Intermediate Hamiltonians for a Woods–Saxon well

In the continuum in three dimensions, H = −21∇² + V(r), in MeV and fm, with V(r) = −50/(1 + e^((r − 4)/0.8)). Bound the lowest level E with ℓ = 0 and with ℓ = 1, by splitting off a solvable Coulomb Hamiltonian H₀ and projecting the rest on N functions. Errors, in brackets, are relative to the binding energy.

Bounds are rounded outwards (lower ones down, upper ones up), and the Sturmians' κ and Z in the safe direction. Errors come from the printed numbers.

Write H = H₀ + W with W > 0. By Cauchy–Schwarz, W ≥ Σ|i⟩(B⁻¹)ᵢⱼ⟨j| for any N functions, where Bᵢⱼ = ⟨i|1/W|j⟩. Bazley takes H₀'s lowest eigenstates, so the levels are bounded below by those of an N×N matrix, but capped at the first level of H₀ that is left out. Ritz's upper bound uses ⟨i|W|j⟩ in place of B⁻¹. Integrals and eigenvalues are enclosed in interval arithmetic, and errors are measured from the middle of a validated node count's interval. The tables give that matrix's lowest eigenvalue, the cap, and the resulting bounds.

For ℓ = 0, −34.73630 < E < −34.73629, and the next level is between −11.17 and −11.16. The base potential −124/r leaves W = 124/r − 50/(1 + e^(1.25r − 5)). H₀'s levels begin −3844/21, −961/21 and −3844/189, and its first two reduced radial functions are r e^(−62r/21) and (1 − 31r/21)r e^(−31r/21). In the first, ⟨1/W⟩ ≈ 0.00584451, whose inverse 171.101 replaces ⟨W⟩ ≈ 316.771. For N = 2, with normalized functions, B ≈ [[0.005844513, −0.005070807], [−0.005070807, 0.1131798]] and B⁻¹ ≈ [[178.021, 7.97588], [7.97588, 9.19284]].
N | matrix's lowest | cap | lower | Ritz | lower, next level
1 | −11.95 | −961/21 | −45.8 (32%) | 134 (486%) | −45.8 (310%)
2 | −38.47 | −3844/189 | −38.5 (11%) | −33.5 (3.6%) | −20.4 (83%)
3 | −37.73 | −961/84 | −37.8 (8.8%) | −33.89 (2.4%) | −13.5 (21%)
4 | −37.39 | −3844/525 | −37.4 (7.7%) | −34.04 (2.0%) | −13.4 (20%)
6 | −37.11 | −3844/1029 | −37.2 (7.1%) | −34.14 (1.7%) | −13.1 (17%)
The cap sets the lower bound on E at N = 1.

The deeper base −370/r, tuned for N = 6, has the levels −34225/21, −34225/84 and −34225/189. In its lowest state, ⟨1/W⟩ ≈ 0.000474728, whose inverse 2106.47 replaces ⟨W⟩ ≈ 3209.94. For N = 2, with normalized functions, B ≈ [[0.000474728, −0.000186372], [−0.000186372, 0.00206023]] and B⁻¹ ≈ [[2184.03, 197.571], [197.571, 503.255]].
N | matrix's lowest | cap | lower | Ritz | lower, next level
1 | 476.7 | −34225/84 | −408 (1070%) | 1581 (4650%) | −408 (3550%)
2 | 22.42 | −34225/189 | −182 (424%) | 53.0 (253%) | −182 (1530%)
3 | −28.02 | −34225/336 | −101.9 (193%) | −22.9 (34%) | −101.9 (813%)
4 | −34.8231 | −1369/21 | −65.2 (88%) | −34.49 (0.71%) | −65.2 (484%)
6 | −34.863 | −33.2604 | −34.87 (0.38%) | −34.639 (0.28%) | −33.3 (198%)
The cap sets the lower bound on E at N = 1, 2, 3 and 4.

Bound Coulomb states are not complete, but the Sturmians Sₙ, which are r e^(−κr) times Laguerre polynomials orthonormal in the weight 1/r, are. With a base −Z/r, they make H₀ + 21κ² diagonal, with entries 42κ(n + 1) − Z for n = 0, 1, …. Projecting W on Sₙ/r then proves E ≥ −21κ² if that diagonal plus B⁻¹ is positive, and no omitted entry is negative. Any Z ≥ 118 keeps W positive, and Z is taken about as large as the omitted entries allow. The Ritz column uses its own κ, at which −21κ² is its result. For N = 1, κ = 1.48 and Z = 124 give the entries −61.84 and 0.32, and B⁻¹ ≈ 80.9164 lifts the first to 19. For N = 2, κ = 1.2917 and Z = 162 give the entries −107.7486, −53.4972 and 0.7542. Then B ≈ [[0.0084467980, −0.0022955572], [−0.0022955572, 0.012373747]], and the sum [[16.92522, 23.12928], [23.12928, 31.60997]] has determinant 0.042.
N | κ | Z | lower | Sturmian Ritz | time
1 | 1.48 | 124 | −46.0 (32%) | −23.1 (33%) | 0.2 s
2 | 1.2917 | 162 | −35.04 (0.87%) | −33.3 (4.1%) | 0.3 s
3 | 1.2873 | 216 | −34.800 (0.18%) | −34.42 (0.91%) | 0.7 s
4 | 1.2864 | 270 | −34.752 (0.045%) | −34.637 (0.29%) | 1 s
6 | 1.286153 | 378 | −34.7380 (0.0049%) | −34.7291 (0.021%) | 1.5 s
From below, three Sturmians beat the best result with six bound states.

For ℓ = 1, −23.42948 < E < −23.42947, and the next level is between −1.824 and −1.823. With the base −124/r, H₀'s levels begin −961/21, −3844/189 and −961/84, and its first two reduced radial functions are r²e^(−31r/21) and (1 − 31r/63)r²e^(−62r/63). In the first, ⟨1/W⟩ ≈ 0.0744785, whose inverse 13.4267 replaces ⟨W⟩ ≈ 45.3636. For N = 2, with normalized functions, B ≈ [[0.07447855, −0.05958234], [−0.05958234, 0.1476854]] and B⁻¹ ≈ [[19.8253, 7.99834], [7.99834, 9.99801]].
N | matrix's lowest | cap | lower | Ritz | lower, next level
1 | −32.34 | −3844/189 | −32.4 (38%) | −0.3 (99%) | −20.4 (1020%)
2 | −29.31 | −961/84 | −29.4 (25%) | −19.5 (17%) | −11.45 (528%)
3 | −28.12 | −3844/525 | −28.2 (20%) | −21.1 (9.9%) | −7.33 (302%)
4 | −27.56 | −961/189 | −27.6 (18%) | −21.6 (7.8%) | −6.97 (282%)
6 | −27.05 | −961/336 | −27.1 (16%) | −22.0 (6.1%) | −6.97 (282%)

The deeper base −280/r, tuned for N = 6, has the levels −700/3, −2800/27 and −175/3. In its lowest state, ⟨1/W⟩ ≈ 0.00319241, whose inverse 313.243 replaces ⟨W⟩ ≈ 417.595. For N = 2, with normalized functions, B ≈ [[0.003192410, −0.001439224], [−0.001439224, 0.01011986]] and B⁻¹ ≈ [[334.703, 47.6007], [47.6007, 105.585]].
N | matrix's lowest | cap | lower | Ritz | lower, next level
1 | 79.9 | −2800/27 | −103.8 (343%) | 185 (890%) | −104 (5600%)
2 | −17.22 | −175/3 | −58.4 (149%) | −9.3 (60%) | −58.4 (3100%)
3 | −23.4065 | −112/3 | −37.4 (60%) | −23.28 (0.64%) | −37.4 (1950%)
4 | −23.43654 | −700/27 | −26.0 (11%) | −23.394 (0.15%) | −26.0 (1330%)
6 | −23.43712 | −175/12 | −23.4372 (0.033%) | −23.418 (0.049%) | −14.6 (701%)
The cap sets the lower bound on E at N = 1, 2, 3 and 4.

With Sturmians, the entries are 42κ(n + 2) − Z. For N = 1, κ = 1.086 and Z = 136 give the entries −44.776 and 0.836, and B⁻¹ ≈ 44.8001 lifts the first to 0.024. For N = 2, κ = 1.0627 and Z = 178 give the entries −88.7332, −44.0998 and 0.5336. Then B ≈ [[0.010823434, −0.0023150571], [−0.0023150571, 0.010641469]], and the sum [[8.16798, 21.0809], [21.0809, 54.4583]] has determinant 0.41.
N | κ | Z | lower | Sturmian Ritz | time
1 | 1.086 | 136 | −24.8 (5.8%) | −19.8 (15%) | 0.2 s
2 | 1.0627 | 178 | −23.72 (1.2%) | −22.0 (6.1%) | 0.4 s
3 | 1.0584 | 222 | −23.525 (0.41%) | −23.12 (1.3%) | 0.6 s
4 | 1.05677 | 266 | −23.453 (0.10%) | −23.19 (1.0%) | 1 s
6 | 1.05637 | 354 | −23.4343 (0.021%) | −23.401 (0.12%) | 1.5 s
From below, six Sturmians beat the best result with six bound states.